A moment hierarchy for spins 1 on a polyhedron of 12 triangles and 8 quadrilaterals

All 16 sites have spin s = 1. H = Σ J Sᵢ·Sⱼ over 34 bonds:
J = 1 on the path 1–2–…–16, 1–5, 1–8, 2–5, 2–8, 3–9, 3–14, 4–10, 4–12, 5–7, 5–8, 6–8, 7–10, 9–15, 11–13, 11–14, 11–15, 11–16, 12–14, 14–16
It has 4.3×10⁷ states and 8 site symmetries. Enclose its ground-state energy E₀.

Bounds, including those in the coupled state's steps, are rounded outwards (lower ones down, upper ones up). Gaps and percentages come from the printed bounds.

Luttinger–Tisza. As a matrix, J + diag(μ) ⪰ 0 for μ = 1 on {1,6,13,16}, 2 on {2,7,12,15} and 4 on {3,4,5,8,9,10,11,14}. Then H + ½Σ μSᵢ² is a sum of squares, and E₀ ≥ −½Σ μ s(s+1) = −½(4×1×2 + 4×2×2 + 8×4×2) ≥ −44.000. With s² instead, unentangled states have ⟨H⟩ ≥ −22.000.

Or split H into solvable pieces and their symmetry images, and add up the minima. S(A) sums the spins on the sites A:
  0.5 S(1,2,5,8)² ≥ 0; likewise S(5,6,7,8)², S(11,12,13,14)² and S(11,14,15,16)²
  0.5 S₃·S(2,4,14) ≥ −0.5×1×(3 + 1) = −2 [8 images]
  −S₅·S₈ ≥ −1×1 = −1; likewise S₁₁·S₁₄
Pairs in several pieces get their full J: 2×0.5 = 1 on 2–3, 3–4, 3–14; 2×1 − 1 = 1 on 5–8 (and pairs equivalent by symmetry). Subtract the squares' s(s+1) terms, 8×2 = 16. So E₀ ≥ −8×2 − 2×1 − 16 = −34. Luttinger–Tisza's optimum would make 0.5 S₃·S(2,4,14) ≈ −3.0, below its minimum.

From above, couple spins of sizes a and b to c (a ⊗ b → c), step by step. In a coupled state Sᵢ acts as gᵢS(A) (projection theorem), with g = 1 at first. Joining A to B adds the energy K times the product S(A)·S(B), where K = Σ J gᵢgⱼ over the bonds between them:
  Align S(1,2,4,6,7) to 5: g = 1/5, inner bonds 2×1×1 = 2.
  Align S(3,12,13,15,16) to 5: g = 1/5, inner bonds 2×1×1 = 2.
  S(1,2,4,6,7) with S₅, 5 ⊗ 1 → 4: product (20 − 30 − 2)/2 = −6, K = 5×1×(1/5) = 1, energy −6; g scales by (30 − 6)/20 = 6/5 and −1/5.
  S(1,2,4,5,6,7) with S₉, 4 ⊗ 1 → 5: product (30 − 20 − 2)/2 = 4, K = 0, energy 0; g scales by (20 + 4)/30 = 4/5 and 1/5.
  S(1,2,4,5,6,7,9) with S₈, 5 ⊗ 1 → 4: product (20 − 30 − 2)/2 = −6, K = 4×1×(24/125) + 1×(−4/25) + 1×(1/5) = 0.808, energy −4.848; g scales by (30 − 6)/20 = 6/5 and −1/5.
  S(3,12,13,15,16) with S₁₄, 5 ⊗ 1 → 4: product (20 − 30 − 2)/2 = −6, K = 5×1×(1/5) = 1, energy −6; g scales by (30 − 6)/20 = 6/5 and −1/5.
  S(3,12…16) with S₁₀, 4 ⊗ 1 → 5: product (30 − 20 − 2)/2 = 4, K = 0, energy 0; g scales by (20 + 4)/30 = 4/5 and 1/5.
  S(1,2,4…9) with S(3,10,12…16), 4 ⊗ 5 → 1: product (2 − 20 − 30)/2 = −24, K = 3×1×(24/125)×(144/625) + 2×1×(1/5)×(144/625) + 2×1×(24/125)×(6/25) + 1×(1/5)×(6/25) > 0.36503, energy < −8.760; g scales by (20 − 24)/2 = −2 and 3.
  S(1…10,12…16) with S₁₁, 1 ⊗ 1 → 0: product (0 − 2 − 2)/2 = −2, K = 1×(3/5) + 4×1×(72/125) + 1×(−12/25) = 2.424, energy −4.848.
So E₀ ≤ 2×2 − 2×6 − 2×4.848 − 8.760 = −26.456, with S = 0.

Matrix-product states of spin 0 keeping 10, 30, 100 and 300 multiplets (6 s) certify E₀ ≤ −27.579, −27.669, −27.675 and −27.675. From below, minimize ⟨H⟩ over moments that obey ⟨O†O⟩ ≥ 0 for O in a growing span of operators, and two commutator conditions that any ground state meets. Quadratics are Sᵢ·Sⱼ, Sᵢ×Sⱼ and the symmetric traceless tensors SᵢᵃSⱼᵇ (also with i = j). Gaps are relative to the best trial energy, −27.675:
  the identity and the 16 spins, which is Luttinger–Tisza with the best μ (26 moments, <0.1 s): E₀ ≥ −44.000, gap 59%
  + quadratics on the 34 bonds (326 moments, 0.2 s): E₀ ≥ −28.533, gap 3.1%
  + quadratics on 80 pairs within distance 2 (950 moments, 1 s): E₀ ≥ −28.056, gap 1.4%
  + quadratics on all 120 pairs (1112 moments, 3 s): E₀ ≥ −27.983, gap 1.1%
  + ⟨[H, Sᵢ·Sⱼ×Sₖ]⟩ = 0 (1112 moments, 3 s): E₀ ≥ −27.961, gap 1.0%
  + ⟨[O†, [H, O]]⟩ ≥ 0 (1112 moments, 9 s): E₀ ≥ −27.929, gap 0.92%
So −1.7456 ≤ E₀/16 ≤ −1.7296. Entanglement gains at least −22 + 27.675 = 5.675, and the enclosure's width, 0.254, is 4.5% of that.

The quadratics gain 16.017 in reaching −27.983. That bound falls to −29.285 (8% of the gain lost) without Sᵢ·Sⱼ, falls to −34.127 (38% of the gain lost) without Sᵢ×Sⱼ and barely changes without the tensors.

Uncertified mean ⟨Sᵢ·Sⱼ⟩ in the last relaxation (trial state in brackets), for 46 of the 120 pairs:
  distance 1: 0.440 (0.926) on 4 pairs like 1–2, −1.117 (−1.232) on 8 pairs like 1–5, −1.332 (−1.350) on 4 pairs like 2–3, −1.051 (−1.142) on 8 pairs like 2–5, −1.149 (−1.150) on 4 pairs like 3–4, −1.080 (−1.076) on 4 pairs like 3–14, 0.951 (0.963) on 2 pairs like 5–8
  distance 2: −0.579 (−0.852) on 4 pairs like 1–3
  distance 3: −0.702 (−0.926) on 4 pairs like 1–10
  distance 4: 0.620 (0.883) on 4 pairs like 1–11
The pieces' gap of 23% arises as the trial state's unrounded correlations give 0.5 S(1,2,5,8)² ≈ 1.1 against 0, 0.5 S₃·S(2,4,14) ≈ −1.79 against −2 and −S₅·S₈ ≈ −0.96 against −1.

With ⟨H⟩ at most the trial energy, quadratics and commutators certify that in any ground state ⟨Sᵢ·Sⱼ⟩, averaged over the 2 pairs like 5–8, is in [0.75, 0.982], out of [−2, 1]. Likewise S(S+1) ≤ 7.4, so the total spin is at most 2.